Ground-state bootstrap of three planar rotors with nematic coupling

The angles φⱼ have period 2π, and nⱼ = −i ∂/∂φⱼ has no cut-off. H = n₁² + n₂² + n₃² + V, with
  V = 2 cos φ₁ + 2 cos φ₂ + 2 cos φ₃ − 3 cos(2φ₁ − 2φ₂) − 3 cos(2φ₂ − 2φ₃).
Bound the ground energy E₀ on both sides.

Bounds, including derived ones, are rounded outwards (lower ones down, upper ones up). Gaps and growth factors come from the printed numbers.

The ground state is invariant under (φ₁, φ₂, φ₃) → (−φ₁, −φ₂, −φ₃) and (φ₁, φ₃) → (φ₃, φ₁). For an angle θ, write i[H, θ] = 2κm with [θ, m] = i, and V′ = i[m, V]. The stationarity of m sin tθ is the recursion 2κt⟨m cos tθ m⟩ = ⟨V′ sin tθ⟩ − ½κt³⟨cos tθ⟩. For instance, at t = 1:
  θ = 2φ₁ − 2φ₂: κ = 8, m = 0.25n₁ − 0.25n₂, V′ = −0.5 sin φ₁ + 0.5 sin φ₂ + 3 sin(2φ₁ − 2φ₂) − 1.5 sin(2φ₂ − 2φ₃)
    ⟨m cos θ m⟩ = (6 − ⟨cos(2φ₁ − φ₂)⟩ − ⟨cos(φ₁ − 2φ₂)⟩ + 3⟨cos(2φ₁ − 2φ₃)⟩ − 16⟨cos(2φ₁ − 2φ₂)⟩ + ⟨cos(3φ₁ − 2φ₂)⟩ + ⟨cos(2φ₁ − 3φ₂)⟩ − 6⟨cos(4φ₁ − 4φ₂)⟩ − 3⟨cos(2φ₁ − 4φ₂ + 2φ₃)⟩)/64
  θ = φ₁: κ = 1, m = n₁, V′ = −2 sin φ₁ + 6 sin(2φ₁ − 2φ₂)
    ⟨m cos θ m⟩ = −0.5 − 0.25⟨cos φ₁⟩ + 0.5⟨cos 2φ₁⟩ + 1.5⟨cos(φ₁ − 2φ₂)⟩ − 1.5⟨cos(3φ₁ − 2φ₂)⟩
  θ = φ₂: κ = 1, m = n₂, V′ = −2 sin φ₂ − 6 sin(2φ₁ − 2φ₂) + 6 sin(2φ₂ − 2φ₃)
    ⟨m cos θ m⟩ = −0.5 − 0.25⟨cos φ₂⟩ + 0.5⟨cos 2φ₂⟩ + 1.5⟨cos(2φ₁ − φ₂)⟩ + 1.5⟨cos(φ₂ − 2φ₃)⟩ − 1.5⟨cos(2φ₁ − 3φ₂)⟩ − 1.5⟨cos(3φ₂ − 2φ₃)⟩

For a real periodic F, H is the local energy ε = (H exp F)/exp F plus a positive form in the operators ∂ⱼ − ∂ⱼF. Take
  F = −0.9 cos φ₁ − 0.9 cos φ₂ − 0.9 cos φ₃ + 0.2 cos(2φ₁ − 2φ₂) + 0.2 cos(2φ₂ − 2φ₃)
  ∂₁F = 0.9 sin φ₁ − 0.4 sin(2φ₁ − 2φ₂)
  ∂₂F = 0.9 sin φ₂ + 0.4 sin(2φ₁ − 2φ₂) − 0.4 sin(2φ₂ − 2φ₃)
  ∂₃F = 0.9 sin φ₃ + 0.4 sin(2φ₂ − 2φ₃)
  ε = −1.535 + 1.1 cos φ₁ + 1.1 cos φ₂ + 1.1 cos φ₃ + 0.405 cos 2φ₁ + 0.405 cos 2φ₂ + 0.405 cos 2φ₃ + 0.36 cos(2φ₁ − φ₂) + 0.36 cos(φ₁ − 2φ₂) + 0.36 cos(2φ₂ − φ₃) + 0.36 cos(φ₂ − 2φ₃) − 0.16 cos(2φ₁ − 2φ₃) − 1.4 cos(2φ₁ − 2φ₂) − 1.4 cos(2φ₂ − 2φ₃) − 0.36 cos(3φ₁ − 2φ₂) − 0.36 cos(2φ₁ − 3φ₂) − 0.36 cos(3φ₂ − 2φ₃) − 0.36 cos(2φ₂ − 3φ₃) + 0.16 cos(4φ₁ − 4φ₂) + 0.16 cos(2φ₁ − 4φ₂ + 2φ₃) + 0.16 cos(4φ₂ − 4φ₃)
A sum of squares proves ε ≥ −6.4, so E₀ ≥ −6.4.

At level L, an operator O combines products of up to L of V's exponentials, and of up to L − 1 with one nⱼ. Every state has ⟨O†O⟩ ≥ 0, and the ground state is stationary and has ⟨O†[H, O]⟩ ≥ 0 too. The least and greatest ⟨H⟩ that they allow bound E₀, by exactly checked semidefinite duals. The gap is from the lower bound to the best trial energy, relative to the energy gained from V, −E₀ ≈ 5.07.

L | operators | lower, from ⟨O†O⟩ alone | lower | upper | gap | seconds
1 | 14 | −6.32 | −5.87 | none | 0.16 | 0.1
2 | 94 | −5.0788 | −5.0751 | −0.67 | 9.9×10⁻⁴ | 10

Trial states give E₀ ≤ −4.58 (a product state) and E₀ ≤ −5.0701 (all |nⱼ| ≤ 9). With constraints left out at level 2:

restriction | lower | distance from the best trial energy grows by
only multiples of one term's angle | −5.121 | ×10
⟨O†[H, O]⟩ ≥ 0 only at level 1, stationarity kept | −5.0775 | ×1.5
no new operator uses 2φ₁ − 2φ₂ or 2φ₂ − 2φ₃ | −5.157 | ×17

The constraints bound other means too. The last two columns are uncertified.

mean of | certified at level 2, with ⟨H⟩ ≤ the trial energy | an optimum of ⟨O†O⟩ ≥ 0 at level 1 | product state
cos(2φ₁ − 2φ₂) | [0.4624, 0.4705] | 0.54 | 0.36
cos φ₁ | [−0.8369, −0.8270] | −0.82 | −0.86
cos φ₂ | [−0.860, −0.847] | −0.85 | −0.89
n₁² | [0.818, 0.846] | 0.58 | 0.85

O = −sin φ₁ − sin φ₂ − sin φ₃ has zero mean, ⟨O[H, O]⟩ ≤ 2.272 and ⟨O²⟩ ≥ 1.167, so E₁ − E₀ ≤ 1.947 (diagonalization gives 1.837). Second-order perturbation theory gives −7.13, which is provably too low. The harmonic approximation min V + ½Σω, with min V ≈ −12 and ω ≈ 2, 5.29, 8.72, gives −3.995, which is provably too high.